Stability against breakup of charges (−2, +5, −1, −1, −1) of masses (10, 5, 2, 1, 1)

Five point charges move in continuous three-dimensional space, with H = Σ pᵢ²/2mᵢ + Σᵢ<ⱼ qᵢqⱼ/rᵢⱼ and ħ = 1. Particles 1 to 5 have charges −2, +5, −1, −1, −1 and masses 10, 5, 2, 1, 1. E is the bottom of the spectrum, at zero total momentum, with identical particles symmetric in space. Labels such as 12 name groups of particles. Is there a bound state, and by how much?

All bounds are rounded outwards (lower ones down, upper ones up). Percentages come from the printed numbers and, except the first trial function's, are rounded down.

By the HVZ theorem the continuum starts at the lowest breakup into two fragments. A trial energy proves binding only against lower bounds on those. A fragment with no attraction counts as 0, and a pair with attraction −g/r and ν = 1/mᵢ + 1/mⱼ has −g²/(2ν). Triples are bounded below by a verified local energy (Barta) or by their pairs, and quadruples by a splitting into triples. Upper bounds come from Gaussians or from their own breakups. Rounded outwards:
12: g = 10, ν = 0.3, energy [−166.667, −166.666]
23: g = 5, ν = 0.7, energy [−17.858, −17.857]
24, 25: g = 5, ν = 1.2, energy [−10.417, −10.416]
123: [−174.823, −174.519], at least 4.7% below its pair 12
124, 125: [−171.139, −170.866], at least 2.5% below its pair 12
234, 235: [−25.352, −25.310], at least 41% below its pair 23
245: [−18.403, −18.377], at least 76% below its pair 24
1234, 1235: [−177.132, −176.692]
1245: [−173.915, −173.449]
2345: [−30.774, −30.598]

The breakups, up to symmetry, are:
fragments | their charges | energy
1234 + 5 | +1, −1 | [−177.132, −176.692]
123 + 45 | +2, −2 | [−174.823, −174.519]
1245 + 3 | +1, −1 | [−173.915, −173.449]
124 + 35 | +2, −2 | [−171.139, −170.866]
345 + 12 | −3, +3 | [−166.667, −166.666]
2345 + 1 | +2, −2 | [−30.774, −30.598]
234 + 15 | +3, −3 | [−25.352, −25.310]
245 + 13 | +3, −3 | [−18.403, −18.377]
145 + 23 | −4, +4 | [−17.858, −17.857]
134 + 25 | −4, +4 | [−10.417, −10.416]
1345 + 2 | −5, +5 | 0
The lowest is 1234 + 5. If the lowest breakup has oppositely charged fragments, their 1/r tail binds them. Here every breakup is of that type. So the system is bound whatever a trial function gives.

A first trial function is exp(−Σ aᵢⱼrᵢⱼ²), with a₁₂ = 310, a₂₃ = 5.1, a₂₄ = a₂₅ = 0.65 and the rest zero. Its kinetic energy is (3/2)Σaν ≈ (3/2)(310 × 0.3 + 5.1 × 0.7 + 2 × 0.65 × 1.2) ≈ 147.2. Each ⟨1/r⟩ is √(8/(πΩ)), where Ω is the pair's resistance in a network of conductances aᵢⱼ: Ω₁₂ = 0.003226, Ω₁₃ = 0.1993, Ω₁₄ = Ω₁₅ = 1.542, Ω₂₃ = 0.1961, Ω₂₄ = Ω₂₅ = 1.538, Ω₃₄ = Ω₃₅ = 1.735, Ω₄₅ = 3.077. The potential energy is −10 × 28.10 + 2 × 3.575 + 4 × 1.285 − 5 × 3.604 − 10 × 1.287 + 2 × 1.211 + 0.9097 ≈ −296.3. The total, about −149.1, is 16% short of −177.132.

Sums of such Gaussians, symmetrized and with every aᵢⱼ locally optimized as a random search adds terms, under a growing cap on their widths, give in ball arithmetic the upper bounds U. Margins are relative, and rounded down.
Gaussians | U | margin below −177.132 | below −176.692 (no proof) | seconds
1 | −150.7 | −15.0% | −14.8% | 0.03
4 | −175.4 | −0.978% | −0.732% | 0.2
12 | −177.2 | 0.0383% | 0.287% | 0.9
35 | −177.599 | 0.263% | 0.513% | 2.3
100 | −177.672 | 0.304% | 0.554% | 6.4
300 | −177.682 | 0.310% | 0.560% | 35

U first passes −177.132 with 12 Gaussians. The system is bound, by at least 0.550. A separate splitting of H into triples gives E ≥ −178.37, so the binding energy is at most 1.68.

In the last trial state (⟨1/r⟩ is rounded so as to raise the energy, and ⟨r⟩ is uncertified):
pairs | qᵢqⱼ | ⟨1/r⟩ | ⟨r⟩ | ⟨r⟩ of the pair alone
12 | −10 | 33.331 | 0.0450 | 0.0450
13 | +2 | 4.8570 | 0.309 | –
14, 15 | +2 | 1.8673 | 0.864 | –
23 | −5 | 4.9320 | 0.309 | 0.210
24, 25 | −5 | 1.8729 | 0.864 | 0.360
34, 35 | +1 | 1.5545 | 0.936 | –
45 | +1 | 1.0449 | 1.31 | –